Completing the square for a sech-type well in two-dimensional hyperbolic space

(a) A particle in two-dimensional hyperbolic space of curvature −1 has H = −∇² + V with V = −6 sech²r − 4 sech⁶r (ħ²/2m = 1), where r is the distance from a fixed point. E₀ is its lowest energy. Bound E₀ from below by factorizing H, and from above by a trial state.
(b) As in (a), with V = −6 sech²r − 8 sech⁶r.

Bounds are rounded outwards (lower ones down, upper ones up). Gaps, and the percentages by which bounds miss, come from the rounded numbers as printed.

(a) The ground state has no node, so work among radial states. Here ∇²ψ = ψ″ + ψ′ coth r, with weight sinh r. Put y = sech²r ∈ (0, 1], so that y′ = −2y tanh r, tanh²r = 1 − y and V = −6y − 4y³.

For real W(r), integrating ‖ψ′ + Wψ‖² by parts gives H = A†A + U, with A = d/dr + W and U = V + div W − W², where div W = W′ + W coth r. As A†A ≥ 0, E₀ ≥ inf U, and a number lies under U if the difference can be written with no negative term.

With W = a tanh r, U = a − a² + (a² + a − 6)y − 4y³, and inf U is largest near a = 2.70. For W = (8/3) tanh r,
  div W = 8/3 + 8y/3 and W² = 64/9 − 64y/9
  U = −40/9 + 34y/9 − 4y³
  U + 14/3 = 2/9 + 34y/9 − 4y³ = (1 − y)(2/9 + 4y + 4y²) ≥ 0
so E₀ ≥ −14/3 > −4.667.

With W = (a + by) tanh r, U = a − a² + (a² − 2ab + a − b − 6)y + (2ab − b² + 3b)y² + (b² − 4)y³, and inf U is largest near a = 2.23 and b = 0.970. For W = (9/4 + 19y/20) tanh r,
  div W = 9/4 + 13y/10 + 57y²/20 and W² = 81/16 − 63y/80 − 1349y²/400 − 361y³/400
  U = −45/16 − 313y/80 + 2489y²/400 − 1239y³/400
  U + 1801/500 = (y − 1/2)²(5951/1920 − 1239y/400) + (49/1920)(y − 53/70)² ≥ 0
so E₀ ≥ −1801/500 = −3.602.

Upper bound. The mean energy of any trial state is at least E₀. The state ψ = (sech r)^a has ⟨yⁿ⁺¹⟩/⟨yⁿ⟩ = (2a + 2n − 1)/(2a + 2n + 1), and kinetic energy 2a²/(2a + 1). So ⟨H⟩ = 2a²/(2a + 1) − 6(2a − 1)/(2a + 1) − 4(2a − 1)/(2a + 5), which has a minimum near a = 2.80, and a = 11/4 gives E₀ ≤ 121/52 − 54/13 − 12/7 = −1289/364 < −3.541.

So −3.602 ≤ E₀ ≤ −3.541, a gap of 1.6% of the binding energy (3.80 below the continuum at 1/4). Numerically (uncertified) E₀ ≈ −3.5510. On the same scale the lower bounds −4.667 and −3.602 miss it by 29% and 1.3%, and the upper by 0.26%. In the numerical state, and for the last W, ⟨A†A⟩ makes up 2% of E₀ + 1801/500 and ⟨U + 1801/500⟩ the other 98%.

(b) Put y = sech²r ∈ (0, 1], so that y′ = −2y tanh r, tanh²r = 1 − y and V = −6y − 8y³.

With W = ay tanh r, U = −(a + 6)y + (3a − a²)y² + (a² − 8)y³, and inf U is largest near a = 4.20. For W = 4y tanh r,
  div W = 12y² − 4y and W² = 16y² − 16y³
  U = −10y − 4y² + 8y³
  U + 13/2 = 13/2 − 10y − 4y² + 8y³ = (y − 5/6)²(28/3 + 8y) + 1/54 ≥ 0
so E₀ ≥ −13/2 = −6.5.

With W = (a + by) tanh r, U = a − a² + (a² − 2ab + a − b − 6)y + (2ab − b² + 3b)y² + (b² − 8)y³, and inf U is largest near a = 2.49 and b = 1.75. For W = (63/25 + 43y/25) tanh r,
  div W = 63/25 + 4y/5 + 129y²/25 and W² = 3969/625 + 1449y/625 − 3569y²/625 − 1849y³/625
  U = −2394/625 − 4699y/625 + 6794y²/625 − 3151y³/625
  U + 138/25 = (1 − y)[(3151/625)(y − 3643/6302)² + 307/63020] ≥ 0
so E₀ ≥ −138/25 = −5.52.

Upper bound. The state ψ = (sech r)^a has ⟨yⁿ⁺¹⟩/⟨yⁿ⟩ = (2a + 2n − 1)/(2a + 2n + 1), and kinetic energy 2a²/(2a + 1). So ⟨H⟩ = 2a²/(2a + 1) − 6(2a − 1)/(2a + 1) − 8(2a − 1)/(2a + 5), which has a minimum near a = 3.64, and a = 7/2 gives E₀ ≤ 49/16 − 9/2 − 4 = −87/16 = −5.4375.

A more flexible state does better. Take ψ = (1 + 2y)φ with φ = (sech r)^(5/2), so that ψ′/φ = (−5/2 − 9y) tanh r. Averaging over the normalized φ², ⟨yⁿ⁺¹⟩/⟨yⁿ⟩ = (n + 2)/(n + 3), so ⟨y⟩ = 2/3, ⟨y²⟩ = 1/2, ⟨y³⟩ = 2/5, ⟨y⁴⟩ = 1/3 and ⟨y⁵⟩ = 2/7. Then
  norm = ⟨1 + 4y + 4y²⟩ = 1 + 8/3 + 2 = 17/3
  kinetic = ⟨25/4 + 155y/4 + 36y² − 81y³⟩ = 25/4 + 155/6 + 18 − 162/5 = 1061/60
  potential = ⟨−6y − 24y² − 32y³ − 32y⁴ − 32y⁵⟩ = −4 − 12 − 64/5 − 32/3 − 64/7 = −5104/105
and E₀ ≤ (1061/60 − 5104/105)/(17/3) = −12989/2380 < −5.4575.

So −5.5200 ≤ E₀ ≤ −5.4575, a gap of 1.1% of the binding energy (5.71 below the continuum at 1/4). Numerically (uncertified) E₀ ≈ −5.46229. On the same scale the lower bounds −6.5000 and −5.5200 miss it by 18% and 1.0%, and the upper bounds −5.4375 and −5.4575 by 0.43% and 0.084%. In the numerical state, and for the last W, ⟨A†A⟩ makes up 3% of E₀ + 138/25 and ⟨U + 138/25⟩ the other 97%.